Laser alignment of singlet CI₂ at 5 GW/cm²

Treat singlet CI₂ as a rigid rotor with polarizabilities 20.89, 10.95 and 9.13 Å³ along its principal axes of inertia a, b and c (B3LYP/def2-TZVPPD), in a linearly polarized, nonresonant laser. With no angular momentum about the polarization, a state is a function of the polarization's direction n = (x, y, z) in that frame. In GHz, with L = −i n×∇ on the unit sphere, rounded rotational constants, a coupling of 0.3163 per Å³·GW/cm² and an isotropic shift dropped,

H = 32.33 L_x² + 0.6463 L_y² + 0.6336 L_z² − 18.6x² − 2.9y².

Ignoring nuclear spin, bound the ground level E, the distance δ to the lowest level that is odd under n → −n, and the alignment ⟨x²⟩. All claims are about this model, not about experiment.

Bounds, including derived ones, are rounded outwards (lower ones down, upper ones up). Percentages come from the printed numbers.

Write X = x², Y = y² and Z = z², so that X + Y + Z = 1. Since ‖(iL_x − w·yz)ψ‖² ≥ 0, L_x² ≥ w(Z − Y) − w²YZ for any real w, and cyclically for the other axes. The choices w = (−0.0375, 4.6, −4.5625) give

32.33 L_x² ≥ −1.212375(Z − Y) − 0.0454640625YZ,
0.6463 L_y² ≥ 2.97298(X − Z) − 13.675708ZX,
0.6336 L_z² ≥ −2.8908(Y − X) − 13.189275XY,

so H ≥ U ≈ −12.7362X − 4.5784Y − 4.1854Z − 0.0455YZ − 13.6757ZX − 13.1893XY. A quadratic on a triangle is lowest at a corner, or at a stationary point of an edge or of the inside. The corners give −12.7362, −4.5784 and −4.1854, and the stationary points −13.2163 at (0.813, 0, 0.187), −13.2161 at (0.809, 0.191, 0) and −13.2166 at (0.811, 0.078, 0.111). Hence E ≥ −13.217, where the potential alone gives −18.6.

The table shows what each square is worth, with the other w's optimized again. If the w's add to zero, U is the local energy of the exponential of a quadratic form, as in Barta's method. Slack is the distance to the best upper bound below, −12.661140489, relative to the zero-point energy 5.94.

choice | bound | slack
all three free | −13.217 | 9.4%
sum zero: (−0.0375, 4.6, −4.5625) | −13.217 | 9.4%
without 32.33 L_x² | −13.225 | 9.5%
without 0.6463 L_y² | −14.69 | 34%
without 0.6336 L_z² | −14.66 | 34%

Here the third free parameter gains almost nothing over Barta's form.

From above, |x|⁴ has ⟨x²⟩ = 9/11 and energy 1.2799·16/7 − 18.6·9/11 − 2.9/11, so E ≤ −12.556, too high by 1.8% of the zero-point energy. To converge, keep the spherical harmonics of one parity up to degree J (Ritz's upper bound), and among the rest replace the potential by −18.6. That lowers H and leaves only degree J + 2 coupled, while higher degrees lie above 0.6336(J + 4)(J + 5) − 18.6.

J (even, odd) | E | odd level | δ | time
0, 1 | [−18, −7] | [−15.2, −10.4] | [−9, 8] | 10 ms
2, 3 | [−13.4, −12.0] | [−12.76, −12.48] | [−0.8, 1.0] | 10 ms
4, 5 | [−12.673, −12.633] | [−12.6483, −12.6434] | [−0.016, 0.030] | 10 ms
6, 7 | [−12.66123, −12.66075] | [−12.647196, −12.647159] | [0.01355, 0.01408] | 20 ms
8, 9 | [−12.6611408, −12.6611384] | [−12.64719036, −12.64719023] | [0.0139480, 0.0139506] | 30 ms
10, 11 | [−12.661140499, −12.661140489] | [−12.647190347, −12.647190342] | [0.0139501, 0.0139502] | 40 ms

This passes the three squares at J = 4. Without the laser δ would be 1.2799, so it is now 0.011 of that. E is concave in the coefficient 18.6 of −x², with slope −⟨x²⟩. It is at least −12.50055 at 18.4 and −12.82199 at 18.8, and at most −12.66114 midway. So (−12.50055 + 12.66114)/0.2 ≤ ⟨x²⟩ ≤ (−12.66114 + 12.82199)/0.2, and the a axis of singlet CI₂ has 0.8029 ≤ ⟨x²⟩ ≤ 0.8043. The last Ritz state has means (0.804, 0.099, 0.098) for (X, Y, Z), uncertified.

Gaps and ratios use the printed bounds unless stated. Intermediate decimals and uncertified values are each rounded from full precision.